Four strictly correlated electrons in a row of three Gaussian dots

On a continuous line, the density ρ is a sum of normalized peaks, with weights 1 for exp(−0.5x²), 1 for exp(−0.25(x − 3)²) and 2 for exp(−(x − 6)²). Pairs at distance d repel with w = 1/d. V is the least mean repulsion of any plan, a joint distribution of the four positions with density ρ.

Bounds on the repulsion are rounded outwards (lower ones down, upper ones up), but the terms of a sum to the nearest. Gaps come from the printed numbers.

Let N(x) be the mean number to the left of x. For falling, convex w, Seidl's plan is optimal (Colombo, De Pascale and Di Marino): draw t uniformly from (0, 1), and put the electrons where N(x) = t, t + 1, t + 2 and t + 3. It keeps the count in every interval as steady as whole numbers allow. Here the electrons' territories meet at x = 1.24, 4.83 and 6.01.

To bound its energy, cut t into K equal slices. Since w is convex, a pair's mean repulsion in a slice is at least w at its mean distance (Jensen), and at most the chord of w there, drawn across all distances that the positions' ranges allow (w at the least, if they are unbounded). For K = 5, with the chords from unrounded positions:
t | ranges of the positions | mean positions | repulsion ≥ | ≤
0 to 0.2 | −∞ to −0.85, 1.24 to 1.94, 4.83 to 5.20, 6.01 to 6.19 | −1.41, 1.58, 5.03, 6.10 | 0.334 + 0.155 + 0.133 + 0.290 + 0.221 + 0.935 ≥ 2.06 | 2.32
0.2 to 0.4 | −0.85 to −0.28, 1.94 to 2.66, 5.20 to 5.46, 6.19 to 6.38 | −0.550, 2.300, 5.335, 6.283 | 0.351 + 0.170 + 0.146 + 0.329 + 0.251 + 1.055 ≥ 2.30 | 2.40
0.4 to 0.6 | −0.28 to 0.19, 2.66 to 3.36, 5.46 to 5.66, 6.38 to 6.60 | −0.04, 3.01, 5.56, 6.49 | 0.328 + 0.179 + 0.153 + 0.392 + 0.287 + 1.075 ≥ 2.41 | 2.51
0.6 to 0.8 | 0.19 to 0.67, 3.36 to 4.15, 5.66 to 5.84, 6.60 to 6.91 | 0.43, 3.74, 5.75, 6.74 | 0.302 + 0.188 + 0.158 + 0.498 + 0.333 + 1.010 ≥ 2.48 | 2.61
0.8 to 1 | 0.67 to 1.24, 4.15 to 4.83, 5.84 to 6.01, 6.91 to ∞ | 0.95, 4.52, 5.93, 7.25 | 0.280 + 0.201 + 0.159 + 0.709 + 0.366 + 0.758 ≥ 2.47 | 3.05

Averaging over the slices, with the last upper bound standing for V in gap/V:
K | V ≥ | V ≤ | gap/V | time
1 | 2.27 | no bound | – | 0.01 s
2 | 2.32 | 3.83 | 64% | 0.02 s
5 | 2.344 | 2.578 | 9.9% | 0.03 s
20 | 2.3582 | 2.3776 | 0.82% | 0.1 s
100 | 2.35921 | 2.36085 | 0.070% | 0.6 s
500 | 2.359308 | 2.359497 | 0.0080% | 3 s

The dual certificate is the Kantorovich potential u, whose slope at x is the leftward force from the other electrons when one is at x. With u(−∞) = 0, uncertified and from unrounded positions:
x | ρ | N(x) | the others | u′ | u
−2 | 0.055 | 0.023 | 1.3, 4.9, 6.0 | 0.13 | 0.58
−1 | 0.25 | 0.161 | 1.8, 5.1, 6.2 | 0.17 | 0.73
0 | 0.43 | 0.517 | 3.1, 5.6, 6.5 | 0.16 | 0.90
1 | 0.35 | 0.920 | 4.6, 5.9, 7.2 | 0.14 | 1.05
2 | 0.27 | 1.217 | −0.8, 5.2, 6.2 | 0.02 | 1.10
3 | 0.29 | 1.499 | 0.0, 5.6, 6.5 | 0.13 | 1.17
4 | 0.24 | 1.765 | 0.6, 5.8, 6.8 | 0.34 | 1.39
5 | 0.52 | 2.079 | −1.4, 1.5, 6.1 | 0.75 | 1.95
6 | 1.2 | 2.983 | 1.2, 4.8, 7.7 | −0.37 | 2.71
7 | 0.42 | 3.840 | 0.8, 4.3, 5.9 | −0.96 | 1.58

Moving the peaks, with their shapes fixed (K = 200):
centres | V ≥ | V ≤
0, 1.5, 3 | 3.55515 | 3.55615
0, 2.25, 4.5 | 2.82360 | 2.82435
0, 4.5, 9 | 1.84389 | 1.84443
0, 6, 12 | 1.59634 | 1.59692